Exactly solvable pieces for the SU(5) Heisenberg model on the centred pyrochlore lattice, J = (1, 1)

SU(5) spins, each with five colours, sit on the infinite centred pyrochlore lattice (an extra site inside every tetrahedron). Its 3D cell has six sites (A1 to A4, B1, B2), and A2(0,1,0) is A2 shifted by (0,1,0) cells. Each cell's 20 bonds form two symmetry classes:
class 1, J₁ = 1: A1–A2, A1–A2(0,1,0), A1–A3, A1–A3(1,0,0), A1–A4, A1–A4(0,0,−1), A2–A3, A2–A3(1,−1,0), A2–A4, A2–A4(0,−1,−1), A3–A4, A3–A4(−1,0,−1) (making a connected net)
class 2, J₂ = 1: A1–B1, A1–B2, A2–B1(0,−1,0), A2–B2, A3–B1(−1,0,0), A3–B2, A4–B1(0,0,1), A4–B2 (spokes, making a connected net)
H = Σ J Pᵢⱼ counts each bond once, and Pᵢⱼ swaps two sites' colours. Bound the ground-state energy per site, e.

Decimal bounds are rounded outwards (lower ones down, upper ones up). Gaps and percentages come from the printed numbers.

Let pₖ be the mean of ⟨P⟩ over class k. The classes have 2 and 4/3 bonds per site, so e = 2p₁ + (4/3)p₂. An operator inequality on a small piece, averaged over its symmetry copies, constrains p₁ and p₂ in any state. Minimizing e under such constraints gives a lower bound. A piece's sites are numbered as listed. The sum C of all swaps within a set equals Σ (column − row) over the boxes of its Young diagram, which has at most five rows, and subsets' diagrams combine by the Littlewood–Richardson rule. Diagrams are given by row lengths, in the order of the C terms.

Single bonds allow −1 ≤ p₁, p₂ ≤ 1, so e ≥ −10/3, with the optimum p = (−1, −1).

Stars.
(a) On the eight-arm star {A1, A2, A3, A4, B1, B2, A2(0,1,0), A3(1,0,0), A4(0,0,−1)}, P₁₂+P₁₃+P₁₄+P₁₅+P₁₆+P₁₇+P₁₈+P₁₉ = C(1…9) − C(2…9) has minimum −4, at [2⁴,1] [2⁴] (C = −12, −8), [3,2,2,1,1] [3,2,2,1] (C = −8, −4), [3,3,1³] [3,3,1,1] (C = −6, −2) and others, and next −3. Its bonds 1–2, 1–3, 1–4, 1–7, 1–8, 1–9 (class 1) and 1–5, 1–6 (class 2) give 6p₁ + 2p₂ ≥ −4, which the last optimum's −8 violates.
By p₂ ≥ −1 and (a), e = (2/3)p₂ + (1/3)(6p₁ + 2p₂) ≥ −2/3 − 4/3 = −2, now at p = (−1/3, −1).

Simplices gain nothing, as p = (−1/3, −1) still satisfies all 4 inequalities kept for these pieces, which aren't listed here.

Complete multipartite pieces gain nothing, as p = (−1/3, −1) still satisfies all 3 inequalities kept for these pieces, which aren't listed here.

Pieces with weighted inner bonds.
(b) On the 5-site simplex {B1, A1, A2(0,1,0), A3(1,0,0), A4(0,0,−1)}, 4(P₁₂+P₁₃+P₁₄+P₁₅) − (P₂₃+P₂₄+P₂₅+P₃₄+P₃₅+P₄₅) = 4C(1…5) − 5C(2…5) has minimum −10, at [1⁵] [1⁴] (C = −10, −6), [2,1³] [2,1,1] (C = −5, −2), [3,1,1] [3,1] (C = 0, 2) and others, and next −8. Its bonds 2–3, 2–4, 2–5, 3–4, 3–5, 4–5 (class 1) and 1–2, 1–3, 1–4, 1–5 (class 2), counted with their weights, give −6p₁ + 16p₂ ≥ −10, which the last optimum's −14 violates.
By (a) and (b), e = (10/27)(6p₁ + 2p₂) + (1/27)(−6p₁ + 16p₂) ≥ −40/27 − 10/27 = −50/27, now at p = (−11/27, −7/9).

Trial states give upper bounds.
A group of n sites, antisymmetrized in n colours, has P = −1 inside. Between groups of n and m sites with s colours in common, ⟨P⟩ = s/(nm).
Colour {A1, B1, A2(0,1,0), A4(0,0,−1)} with 1,2,3,4, {A2, A3, A4, B2} with 1,2,3,5 and {A1(0,0,1), B1(0,0,1), B2(0,0,1), A3(1,0,1)} with 1,2,4,5, and repeat by (1,0,0), (1,−1,1) and (0,1,1). Then p₁ = (7 × (−1) + 14 × 3/16 + 3 × 1/4)/24 = −29/192 and p₂ = (9 × (−1) + 6 × 3/16 + 1/4)/16 = −61/128, so e ≤ −15/16 = −0.9375.
Colour {A1, A2, A3, A4, B2} with 1,2,3,4,5 and {B1} with 1, and repeat in every cell. Then p₁ = (6 × (−1) + 6 × 1/5)/12 = −2/5 and p₂ = (4 × (−1) + 4 × 1/5)/8 = −2/5, so e ≤ −4/3 < −1.3333.
Random colours have e = 2/3, and the second state gains 2 on that.

Each row keeps the pieces above it, except in the last column. Gaps run from the exact fractions above to the −4/3 of the second state, relative to that gain.
pieces added | inequalities kept for these pieces (the strongest for each left side) | e ≥ | gap | e ≥ from these and single bonds
single bonds | 4 | −3.3334 | 100% | −3.3334
stars | 6 | −2.0000 | 33% | −2.0000
simplices | 4 | −2.0000 | 33% | −3.3334
complete multipartite pieces | 3 | −2.0000 | 33% | −3.3334
pieces with weighted inner bonds | 54 | −1.8519 | 26% | −3.3334
Of the inequalities kept in all rows together, 65 aren't printed above, as no bound in the table needs them.

So −1.8519 ≤ e ≤ −1.3333. The second state leaves slack 4/5 in (a) and 6 in (b). Multiplied by 10/27 and 1/27, that is 57% and 43% of the gap of 14/27. With e ≤ −4/3, the inequalities above force −0.667 ≤ p₁ ≤ −0.200; −0.778 ≤ p₂ ≤ 0.000. Separable pairs have p₁ ≥ 0, so there are entangled bonds in class 1.

With unweighted pieces alone, the bound depends on the number of colours as follows:
colours | inequalities that decide | e ≥
2 | 6p₁ + 4p₂ ≥ 2 (5-site simplex) | 2/3
3 | 6p₁ + 4p₂ ≥ −2 (5-site simplex) | −2/3
4 | 4p₂ ≥ −3 (four-arm star); 6p₁ + 2p₂ ≥ −3 (eight-arm star) | −3/2
5 | p₂ ≥ −1 (bond); 6p₁ + 2p₂ ≥ −4 (eight-arm star) | −2
6 | p₂ ≥ −1 (bond); 6p₁ + 2p₂ ≥ −5 (eight-arm star) | −7/3
8 | p₂ ≥ −1 (bond); 6p₁ + 2p₂ ≥ −7 (eight-arm star) | −3